Contact forces on a line: energy bounds for AAABC with masses 1 : 2 : 4

Particles on a continuous line, at zero total momentum, have H = Σpᵢ²/2mᵢ − Σgᵢⱼ δ(xᵢ − xⱼ), with ħ = 1, masses m_A = 1, m_B = 2 and m_C = 4, and couplings g_AA = 0, g_AB = 1, g_AC = 2 and g_BC = 0. Like particles are bosons. Bound the bottom E of the spectrum of AAABC, and test its stability.

Bounds given as decimals are rounded outwards (lower ones down, upper ones up), and decimal values of ε down. Percentages come from the printed numbers.

Pairs. If the kinetic energy is shared out as Σaᵢⱼpᵢⱼ², with pᵢⱼ conjugate to xᵢ − xⱼ, each attractive pair contributes at least −g²/4a. With μ the reduced mass, the naive a = 1/(8μ) drops the pairs' overall motion, and Hall and Post's a = (mᵢ + mⱼ)/(2μΣm) does not. Their optimized version also mixes spectators' momenta into each pᵢⱼ (particles are numbered alphabetically). Percentages are gaps to the best upper bound, relative to its size.
The attractive pairs AB and AC get a = (3/16, 5/32) and E ≥ 3 × (−4/3) + 3 × (−32/5) = −116/5 (223%), or a = (1/4, 25/72) and E ≥ 3 × (−1) + 3 × (−72/25) = −291/25 (62%). With p₁₄ = (p₁ − p₄)/2 − (23/344)(p₂ + p₃) + (27/1376)p₅ and p₁₅ = (p₁ − p₅)/2 − (11/30)(p₂ + p₃) − (211/900)p₄, the shares can be a = (0.32550, 0.52618), rounded down, and E ≥ −8.006 (11%).

Orderings. Cut space into the orderings of the particles, and split each contact's g into shares y and y′ for the two orderings that meet there. In one ordering, give the particles numbers u that step up by y from left to right. Completing the squares |∂ᵢΨ + 2mᵢuᵢΨ|², with Σmu shifted to 0, absorbs those shares and leaves the energy ε = −2[Σmu² − (Σmu)²/Σm], so E ≥ min ε. One choice is y = g/2. Another is Barta's, 2mᵢuᵢ = −∂ᵢ ln ψ for ψ = exp(−Σκᵢⱼ|xᵢ − xⱼ|) with κ = μg, and then ε is ψ's local energy. Mirror images are counted together.
Here κ = 0 (AA), 2/3 (AB), 8/5 (AC) and 0 (BC).
ordering | ε for y = g/2 | 2mu from ψ | its ε
AAABC | −1 | −34/15, −34/15, −34/15, 2, 24/5 | −869/75
AAACB | −4 | −34/15, −34/15, −34/15, 24/5, 2 | −869/75
AABAC | −115/9 | −34/15, −34/15, 2/3, −14/15, 24/5 | −8.565
AABCA | −3 | −34/15, −34/15, 2/3, 8/5, 34/15 | −8.138
AACAB | −127/9 | −34/15, −34/15, 8/5, 14/15, 2 | −517/75
AACBA | −4 | −34/15, −34/15, 8/5, 2/3, 34/15 | −8.138
ABAAC | −91/9 | −34/15, −2/3, −14/15, −14/15, 24/5 | −6.432
ABACA | −139/9 | −34/15, −2/3, −14/15, 8/5, 34/15 | −6.005
ACAAB | −103/9 | −34/15, −8/5, 14/15, 14/15, 2 | −119/25
BAAAC | −7 | −2, −14/15, −14/15, −14/15, 24/5 | −389/75
Halving is limited by ABACA, where u = (0, 1/2, 1, 2, 3) and E ≥ −2[53/2 − 13²/9] = −139/9 (115%). Barta's choice is limited by AAABC, and gives E ≥ −869/75 (61%).

Best shares. Maximizing min ε, with y + y′ ≥ g at each contact, is a convex problem, whose solution is rounded here. The last column compares its multipliers with the orderings' probabilities in the best one-term trial state, each rounded so that they add up to 1.
ordering | y | ε | probability
AAABC | 0, 0, 1.332, 0.028 | −7.300 | 0.047 / 0.036
AAACB | 0, 0, 1.36, −0.028 | −7.300 | 0.101 / 0.077
AABAC | 0, 0.977, −0.332, 0.972 | −7.299 | 0.062 / 0.052
AABCA | 0, 1.163, 0.02, 1.028 | −7.292 | 0.128 / 0.121
AACAB | 0, 1.099, 0.64, 0.004 | −7.294 | 0.135 / 0.141
AACBA | 0, 1.213, −0.02, 0.996 | −7.299 | 0.160 / 0.153
ABAAC | 0.694, 0.023, 0, 1.057 | −7.301 | 0.065 / 0.066
ABACA | 0.816, −0.163, 0.787, 0.943 | −7.298 | 0.142 / 0.153
ACAAB | 0.861, 0.901, 0, 0.184 | −7.289 | 0.112 / 0.140
BAAAC | 0.306, 0, 0, 1.139 | −7.297 | 0.048 / 0.061
So E ≥ −7.301, and with six decimals in y, E ≥ −7.296 (1.5%, 0.1 s).

Upper bounds. The state exp(−Σ c × gap between neighbours) is continuous if each rate c depends only on the two groups that the gap separates, and an ordering then has weight Π1/c, as does its mirror image.
Barta's ψ has c = 34/15 (A|AABC), 2 (B|AAAC), 24/5 (C|AAAB), 68/15 (AA|ABC), 44/15 (AB|AAC), 58/15 (AC|AAB) and 34/5 (BC|AAA), and the weighted mean of its unrounded ε gives E ≤ −7.002. Rates (2.2, 2.4, 5.1, 4.3, 3.4, 4.3, 6.2) give −7.149, and a sum of six such terms gives −7.185 (3.8 s).

Result. The same method bounds the fragments, whose energies are the break-up thresholds. For the whole cluster, −7.296 ≤ E ≤ −7.185. The thresholds obey E(AAAC) ≥ −4.891, E(AABC) ≥ −4.646, E(AAC) + E(AB) ≥ −3.566 and E(AAB) + E(AC) ≥ −2.287, and the rest are no lower than the last, so AAABC is stable by at least 2.2.